Order of two Bloch levels at k = (0, 1/2, 1/2) in a body-centred orthorhombic lattice with space group I222

A particle in the infinite continuum has H = −∇² + V, with

V = −C₁ + 1.5 C₂ − C₃
C₁ = cos x cos y
C₂ = cos x cos z
C₃ = sin x sin 2y sin z

The coordinates are the phases bᵢ·r of the conventional cell's reciprocal basis, so ∇² = ∂x² + 1.5∂y² + 2∂z², with energies in units of ħ²b₁²/2m. Reciprocal vectors G = (h, j, l) have integer entries with h + j + l even, and |G|² = h² + 1.5j² + 2l².

At Bloch vector k = (0, 1/2, 1/2), sector A is odd under (x, y, z) → (x, −y, −z). Sector B is even under (x, −y, −z). Bound their lowest levels, E_A and E_B, and Δ = E_B − E_A.

Bounds are rounded outwards (lower ones down, upper ones up), and each term in a sum's upper bound is rounded up. Percentages and bounds on Δ come from the printed numbers.

Term by term V ≥ −(1×1 + 1.5×1 + 1×1) = −3.5, and subdividing the cell proves V ≥ v = −2.51.

Sector A has symmetrized waves of kinetic energy 0.875, 1.875, 1.875, …, of which eight are needed.

function | kinetic energy t | mean square
f₁ = sin(y/2 + z/2) | 0.875 | 1/2
f₂ = cos x sin(y/2 − z/2) | 1.875 | 1/4
f₃ = sin x sin(3y/2 + z/2) | 4.875 | 1/4
f₄ = cos x sin(3y/2 + z/2) | 4.875 | 1/4
f₅ = cos x sin(y/2 + 3z/2) | 5.875 | 1/4
f₆ = sin x sin(3y/2 − 3z/2) | 8.875 | 1/4
f₇ = sin x sin(5y/2 − z/2) | 10.875 | 1/4
f₈ = sin x sin(5y/2 + 3z/2) | 14.875 | 1/4

C₁f₁ = −(1/2) f₂ + (1/2) f₄
C₂f₁ = (1/2) f₂ + (1/2) f₅
C₃f₁ = (1/4) f₃ − (1/4) f₆ + (1/4) f₇ − (1/4) f₈
Vf₁ = 1.25 f₂ − 0.25 f₃ − 0.5 f₄ + 0.75 f₅ + 0.25 f₆ − 0.25 f₇ + 0.25 f₈

So f₁ has energy θ = 0.875, and squared couplings (after normalization) w₂ = 1.25²/2 = 0.78125, w₃ = 0.25²/2 = 0.03125, w₄ = 0.5²/2 = 0.125, w₅ = 0.75²/2 = 0.28125, w₆ = 0.25²/2 = 0.03125, w₇ = 0.25²/2 = 0.03125 and w₈ = 0.25²/2 = 0.03125. W = V − v is nonnegative with mean 2.51 in f₁, so Cauchy–Schwarz gives W ≥ |Wf₁⟩⟨Wf₁|/⟨f₁, Wf₁⟩ (Aronszajn). This rank-one term lifts the lowest level of −∇² + v from −1.635 to at least E, for any E between that and the next level, −0.635, at which Σ w/(t + v − E) ≤ 2.51²/(E + 1.635) − 2.51. At E = −0.8 the left side is 0.78125/0.165 + 0.15625/3.165 + 0.28125/4.165 + 0.03125/7.165 + 0.03125/9.165 + 0.03125/13.165 ≤ 4.735 + 0.050 + 0.068 + 0.005 + 0.004 + 0.003 = 4.865 and the right is at least 5.035, so E_A ≥ −0.8. V averages 0 in f₂, so f₁ + u f₂ has energy (0.875 + 1.25 u + 0.9375 u²)/(1 + 0.5 u²), and u = −0.82 gives E_A ≤ 0.36.

Sector B starts at t = 0.875, 1.875, 1.875, …, of which eight are needed.

function | t | mean square
g₁ = cos(y/2 + z/2) | 0.875 | 1/2
g₂ = cos x cos(y/2 − z/2) | 1.875 | 1/4
g₃ = cos x cos(3y/2 + z/2) | 4.875 | 1/4
g₄ = sin x cos(3y/2 + z/2) | 4.875 | 1/4
g₅ = cos x cos(y/2 + 3z/2) | 5.875 | 1/4
g₆ = sin x cos(3y/2 − 3z/2) | 8.875 | 1/4
g₇ = sin x cos(5y/2 − z/2) | 10.875 | 1/4
g₈ = sin x cos(5y/2 + 3z/2) | 14.875 | 1/4

C₁g₁ = (1/2) g₂ + (1/2) g₃
C₂g₁ = (1/2) g₂ + (1/2) g₅
C₃g₁ = −(1/4) g₄ + (1/4) g₆ + (1/4) g₇ − (1/4) g₈
Vg₁ = 0.25 g₂ − 0.5 g₃ + 0.25 g₄ + 0.75 g₅ − 0.25 g₆ − 0.25 g₇ + 0.25 g₈

Here θ = 0.875, and w₂ = 0.25²/2 = 0.03125, w₃ = 0.5²/2 = 0.125, w₄ = 0.25²/2 = 0.03125, w₅ = 0.75²/2 = 0.28125, w₆ = 0.25²/2 = 0.03125, w₇ = 0.25²/2 = 0.03125 and w₈ = 0.25²/2 = 0.03125. Now W has mean 2.51, and E = −0.65 lies between −1.635 and −0.635. The sum is 0.03125/0.015 + 0.15625/3.015 + 0.28125/4.015 + 0.03125/7.015 + 0.03125/9.015 + 0.03125/13.015 ≤ 2.084 + 0.052 + 0.071 + 0.005 + 0.004 + 0.003 = 2.219, against 2.51²/0.985 − 2.51 ≥ 3.886, so E_B ≥ −0.65. V averages 0 in g₅, so g₁ + u g₅ has energy (0.875 + 0.75 u + 2.9375 u²)/(1 + 0.5 u²), and u = −0.15 gives E_B ≤ 0.82.

So far −1.01 ≤ Δ ≤ 1.62, which leaves the order open. Now let P project on a sector's n functions of least kinetic energy, listed above or not. Ritz's upper bound ignores the rest. Schur's lower bound keeps the couplings to them, but lowers V to −2.51 among them. Aronszajn's lowers W = V + 2.51 ≥ 0 to WP(PWP)⁻¹PW, and also bounds the second level, which Temple's inequality needs.

sector | n | Ritz (upper) | Schur | Aronszajn | Temple | (upper − best lower)/splitting | time
A | 1 | 0.88 | −1.07 | −0.80 | no bound | 324% | 3 ms
A | 3 | 0.36 | 0.11 | 0.15 | −0.38 | 40% | 3 ms
A | 9 | 0.281 | 0.180 | 0.190 | −0.007 | 18% | 3 ms
A | 21 | 0.2233 | 0.2171 | 0.2172 | 0.1799 | 1.2% | 4 ms
A | 48 | 0.218360 | 0.218268 | 0.218269 | 0.217120 | 0.018% | 8 ms
A | 115 | 0.21827807 | 0.21827716 | 0.21827716 | 0.21825677 | 0.00018% | 24 ms
B | 1 | 0.88 | −0.66 | −0.65 | no bound | 295% | 4 ms
B | 3 | 0.85 | 0.63 | 0.64 | −0.80 | 40% | 3 ms
B | 9 | 0.81 | 0.68 | 0.69 | 0.37 | 23% | 3 ms
B | 21 | 0.7431 | 0.7356 | 0.7357 | 0.6709 | 1.4% | 5 ms
B | 48 | 0.737338 | 0.737254 | 0.737255 | 0.735659 | 0.016% | 12 ms
B | 115 | 0.7372654 | 0.7372640 | 0.7372640 | 0.7372187 | 0.00027% | 32 ms

Hence 0.51898593 ≤ Δ ≤ 0.51898824, and A is lower. Among all the levels at this k (uncertified), E_A is band 1 and E_B is band 2.

First-order perturbation theory gives Δ = 0, missing the splitting. Second order gives 0.875 − 0.78125/1 − 0.15625/4 − 0.28125/5 − 0.03125/8 − 0.03125/10 − 0.03125/14 ≈ −0.0108 for A, which is provably too low, by about 44% of |Δ|. For B it gives 0.875 − 0.03125/1 − 0.15625/4 − 0.28125/5 − 0.03125/8 − 0.03125/10 − 0.03125/14 ≈ 0.7392, which is provably too high, by about 0.37% of |Δ|.

Against E_B ≈ 0.7373, at n = 9 the Ritz value, 0.8013, is 0.0640 too high and the Schur bound, 0.6851, is 0.0522 too low. The omitted part of the state has mean kinetic energy 6.3 and mean potential −0.1 (uncertified), where the bound assumes −2.51. Giving every omitted function the least of their kinetic energies, 5.875, makes the Schur bound 0.6614, which multiplies its error by 1.5. Using the floor −3.5 instead makes the Schur bound 0.6264, which multiplies its error by 2.1.